Two-orbital bosons with pair exchange on the square-kagome lattice at filling 1/2

Each site of the infinite square-kagome lattice (a square array of squares of A sites, whose facing sides form triangles with a shared tip B) holds any number of bosons a and b, with n = n_a + n_b. An A site (2/3 of all) has 2 square bonds and 2 tip bonds, and a B site has 4 tip bonds.
H = −Σ_square K_ij − Σ_tip K_ij + Σ u_i, with K_ij = a_i†a_j + b_i†b_j + h.c. and u = 2.4n(n − 1) − 0.4(a†² + b†²)(a² + b²).
Bound e, the lowest energy per site at mean density ⟨n⟩ = 1/2.

Bounds and percentage ranges are rounded outwards (lower ends down, upper ends up). Gaps and other percentages come from the printed numbers.

Anderson's bound writes H as a sum of overlapping cluster Hamiltonians h, each at least its lowest level. A chemical potential handles the density: replacing u by v = u + 3n shifts e by 1.5. Each h conserves N = Σ n, so small N can be diagonalized (levels at or near the minimum are rounded down, to certified floors). For the tail of large N, h is bounded by a sum of one-site floors, since ±K_ij ≤ n_i + n_j, and (a†² + b†²)(a² + b²) ≤ n² gives u ≥ −2.4n + 2n².
A square bond has h = −K₁₂ + ¼(v₁ + v₂). On |b, b⟩, |a, b⟩, |a, a⟩, |b², 0⟩, |ab, 0⟩, |a², 0⟩ (symmetrized) it is [3/2, 0, 0, −2, 0, 0; 0, 3/2, 0, 0, −2, 0; 0, 0, 3/2, 0, 0, −2; −2, 0, 0, 5/2, 0, −0.2; 0, −2, 0, 0, 2.7, 0; 0, 0, −2, −0.2, 0, 5/2]. For N = 0…2 the lowest levels are 0, −0.2501, −0.14. For whole n the floor is 0.5n² − 0.85n ≥ 0.6n − 0.95 on each end, so h ≥ 0.6N − 1.9, which is at least −0.1 from N = 3 on.
A tip bond, from A to B, has h = −K₁₂ + ¼v₁ + ¼v₂. For N = 0…2 the lowest levels are 0, −0.2501, −0.14. For whole n the floor is 0.5n² − 0.85n ≥ 0.6n − 0.95 on A and 0.5n² − 0.85n ≥ 0.6n − 0.95 on B, so h ≥ 0.6N − 1.9, which is at least −0.1 from N = 3 on.
So e ≥ −1.5 + 2/3 × (−0.2501) + 4/3 × (−0.2501) ≥ −2.001.

For the star of bonds around an A site, let h be 0.54u + 1.43n at the centre, plus the mean of 0.23u + 0.68n − K over its 2 square neighbours, plus the mean of 0.225u + 0.675n − K over its 2 tip neighbours. For N = 0…6 the lowest levels are 0, −0.255, −0.3891, −0.3896, −0.301, −0.092, 0.207, and none is below 0.629 from there to N = 9. For whole n the floor is 1.08n² − 1.866n ≥ 0.45n − 1.236 on the centre, 0.23n² − 0.436n ≥ 0.45n − 0.852 on each of 2 tips and 0.225n² − 0.4325n ≥ 0.45n − 0.865 on each of 2 tips, so h ≥ 0.45N − 4.67, which is at least −0.17 from N = 10 on.
For the star of bonds around a B site, let h be 0.55u + 1.44n at the centre, plus the mean of 0.46u + 1.36n − 2K over its 4 tip neighbours. For N = 0…5 the lowest levels are 0, −0.251, −0.3814, −0.377, −0.284, −0.068, and none is below 0.238 from there to N = 9. For whole n the floor is 1.1n² − 1.88n ≥ 0.6n − 1.38 on the centre and 0.23n² − 0.436n ≥ 0.6n − 1.152 on each of 4 tips, so h ≥ 0.6N − 5.988, which is at least 0.012 from N = 10 on.
The stars add up to H with u replaced by u + 2.79n, so e ≥ −1.395 + 2/3 × (−0.3896) + 1/3 × (−0.3814) ≥ −1.782.

Trial states bound e from above. The best Gutzwiller product of one-site states that was found has probabilities P(0), P(1), … ≈ 0.561, 0.380, 0.056, 0.003, <0.001, … with a condensate amplitude of 0.69 on A, and 0.561, 0.380, 0.056, 0.003, <0.001, … with a condensate amplitude of 0.69 on B. From its unrounded amplitudes, on-site energy 0.2504 and hopping −1.9012 give e ≤ −1.650. Products of clusters of 2 sites, holding 1/4 of the square bonds and 1/4 of the tip bonds, give −1.655. Those of 3 sites, holding 1/2 of the square bonds and 1/2 of the tip bonds, give −1.663.

In the table, a cluster's bonds first have equal weights within a class, each with its share of its ends. Then each u, n and bond gets its own weight. The chemical potential is optimized for every entry. Sectors up to the listed N (lower for a row's smaller clusters) are certified one by one, on symmetric states, which hold the lowest level by Perron–Frobenius. A star's rim is the bonds among its tips. An asterisk means that the tail's floor is reached, so a higher N could do better. Gaps from the reweighted bounds to −1.663 are relative to T = 1.90, the size of the hopping energy in the cluster product.
clusters | sites | N ≤ | states in the largest sector | e ≥ (equal) | e ≥ (reweighted) | gap | seconds
bonds | 2, 2 | 18 | 1330 | −2.001 | −2.001 | 18% | 0.7
pairs of adjacent bonds of one class | 3, 3, 3 | 5 | 136 | −1.855 | −1.855 | 10% | 0.2
triangles | 3 | 5 | 136 | −1.851 | −1.851 | 9.9% | 0.05
4-rings + tip bonds | 4, 2 | 12 | 6856 | −1.948 | −1.917* | 13% | 1
stars | 5, 5 | 9 | 14516 | −1.784 | −1.781 | 6.2% | 3
stars with their rims | 5, 5 | 9 | 24436 | −1.787 | −1.781 | 6.2% | 7

Once averaged over the lattice's symmetries, a state has the same ⟨n⟩, ⟨u⟩ and ⟨K⟩ throughout each class, and reweighting exploits that. The optimum of the equally weighted stars with their rims has these uncertified averages:
part | averages | its best share of the class's u or K
α: 1 A site of degree 4 | ⟨n⟩ = 0.50, ⟨u⟩ = 0.176 | 0.51
β: 2 A sites of degree 2 | ⟨n⟩ = 0.50, ⟨u⟩ = 0.151 | 0.24
γ: 2 B sites of degree 2 | ⟨n⟩ = 0.50, ⟨u⟩ = 0.151 | 0.49
2 square bonds α–β | ⟨K⟩ = 0.97 | 0.94
2 tip bonds α–γ | ⟨K⟩ = 0.97 | 0.47
2 tip bonds β–γ | ⟨K⟩ = 0.98 | 0.06
δ: 1 B site of degree 4 | ⟨n⟩ = 0.50, ⟨u⟩ = 0.176 | 0.51
ε: 4 A sites of degree 2 | ⟨n⟩ = 0.50, ⟨u⟩ = 0.151 | 0.25
4 tip bonds δ–ε | ⟨K⟩ = 0.97 | 0.47
2 square bonds ε–ε | ⟨K⟩ = 0.98 | 0.06
After reweighting, ⟨u⟩ = 0.167 on A sites, ⟨u⟩ = 0.167 on B sites, ⟨K⟩ = 0.97 on square bonds and ⟨K⟩ = 0.97 on tip bonds. Leaving the weights of n, of u or of the bonds unoptimized gives −1.785, −1.785 or −1.786. With all weights free, also making equivalent sites agree on every P(n) up to n = 4 adds nothing visible. Thus −1.781 ≤ e ≤ −1.663, and the Gutzwiller bound is too high by 0.68% to 6.9% of T.

With the hopping scaled by s, using reweighted triangles:
s | e ≥ | Gutzwiller e ≤
1/4 | −0.406 | −0.316
1/2 | −0.874 | −0.728
3/4 | −1.360 | −1.180
5/4 | −2.346 | −2.129
3/2 | −2.842 | −2.614
2 | −3.838 | −3.592
As e is concave in s, the true hopping energy at s = 1 is at least (−3.838 + 1.663)/1 = −2.175 and at most (−1.663 + 0.406)/0.75 = −1.676.